Alignment of gallane in 4000 GW/cm²

Treat gallane (SMILES [GaH3]) as a rigid symmetric top with B = 136 GHz. A nonresonant laser of 4000 GW/cm², polarized linearly, acts on its polarizability anisotropy of −1.7 Å³ (B3LYP/def2-TZVPPD). The coupling is 0.3163 GHz per Å³·GW/cm². In units of B, rounded, with constants dropped and nuclear spin ignored,

H = J² + 15.8 cos²θ,

where θ is the angle between axis and field. The angular momentum J has projection M = 0 on the field and K = 2 on the axis. Bound the lowest energy E in this sector, and its ⟨cos²θ⟩. All claims are about this model, not about experiment.

Bounds, including derived ones and the tabulated min U and max U, are rounded outwards (lower ones down, upper ones up). Slacks come from the printed numbers.

Put c = cos θ and write the state's θ dependence as (1 − c²)f(c). Then H takes f to −(1 − c²)f″ + 6cf′ + (6 + 15.8c²)f. Dropping the derivatives gives E ≥ 6.00, from c = 0. The field-free state f = 1 has ⟨c⟩ = 0 and ⟨c²⟩ = 1/7, so E ≤ 8.2572.

For f = exp(∫W dc) the local energy is

U = 6 + 15.8c² + 6cW − (1 − c²)(W′ + W²),

and Barta's inequalities put E between its least and greatest values on [−1, 1]. The least is concave in W, so finding a good polynomial W is a convex problem.

W = −1.86c gives U = 7.86 − 0.6796c² + 3.4596c⁴, with minima 7.8266 at c = ±0.31.

W = −1.8799c − 0.32c³ gives U ≈ 7.8799 + 0.066676c² − 0.549112c⁴ + 1.100736c⁶ + 0.1024c⁸, with minima 7.87990 at c = 0 and 7.87983 at c = ±0.49.

W = −1.88351c − 0.30827c³ − 0.0984c⁵ gives U ≈ 7.88351 − 0.0073699c² + 0.1039207c⁴ − 0.3868459c⁶ + 0.4050376c⁸ + 0.050985c¹⁰ + 0.0096826c¹², with minima 7.883355 at c = ±0.22 and 7.883359 at c = ±0.63.

In the table, Ritz's upper bound uses a polynomial f of one degree more than W. Degree 25 gives E ≤ 7.88368154, which is 0.374 below the field-free state's energy. Slack is the distance from min U up to that bound, relative to 0.374. The moments are those of the dual optimum, an uncertified distribution on the lowest points of U.

degree of W | min U | slack | max U | Ritz | ⟨c²⟩ | time
1 | 7.826 | 15% | 10.7 | 7.8894 | 0.097 | 40 ms
3 | 7.8798 | 1.0% | 8.61 | 7.883709 | 0.101 | 60 ms
5 | 7.88335 | 0.089% | 8.06 | 7.88368159 | 0.101 | 100 ms
7 | 7.883650 | 0.0084% | 7.924 | 7.88368154 | 0.101 | 100 ms
9 | 7.8836783 | 0.00087% | 7.8922 | 7.88368154 | 0.101 | 200 ms

The state of degree 25 has ⟨c²⟩ = 0.101. Altogether 7.8836783 ≤ E ≤ 7.88368154, or about 1072 GHz for gallane. Ritz's bound is at least as close as Barta's in every row.

E is concave in the coupling x = −15.8 of cos²θ, with slope −⟨cos²θ⟩. Lower bounds on either side (each from its own W), with the Ritz bound at x (rounded up), therefore enclose the slope. W of degree 1 gives E ≥ 8.71 at x = −25.8 and E ≥ 6.75 at −5.8, so (8.71 − 7.89)/10 ≤ ⟨cos²θ⟩ ≤ (7.89 − 6.75)/10, or 0.082 ≤ ⟨cos²θ⟩ ≤ 0.114. W of degree 3 gives E ≥ 8.174 at x = −18.8 and E ≥ 7.569 at −12.8, so (8.174 − 7.884)/3 ≤ ⟨cos²θ⟩ ≤ (7.884 − 7.569)/3, or 0.0966 ≤ ⟨cos²θ⟩ ≤ 0.1050. W of degree 9 gives E ≥ 7.893776 at x = −15.9 and E ≥ 7.873562 at −15.7, so (7.893776 − 7.883682)/0.1 ≤ ⟨cos²θ⟩ ≤ (7.883682 − 7.873562)/0.1, or 0.10094 ≤ ⟨cos²θ⟩ ≤ 0.10120.

Gaps and ratios use the printed bounds unless stated. Intermediate decimals and uncertified values are each rounded from full precision. The final lower bound is the table's at degree 9.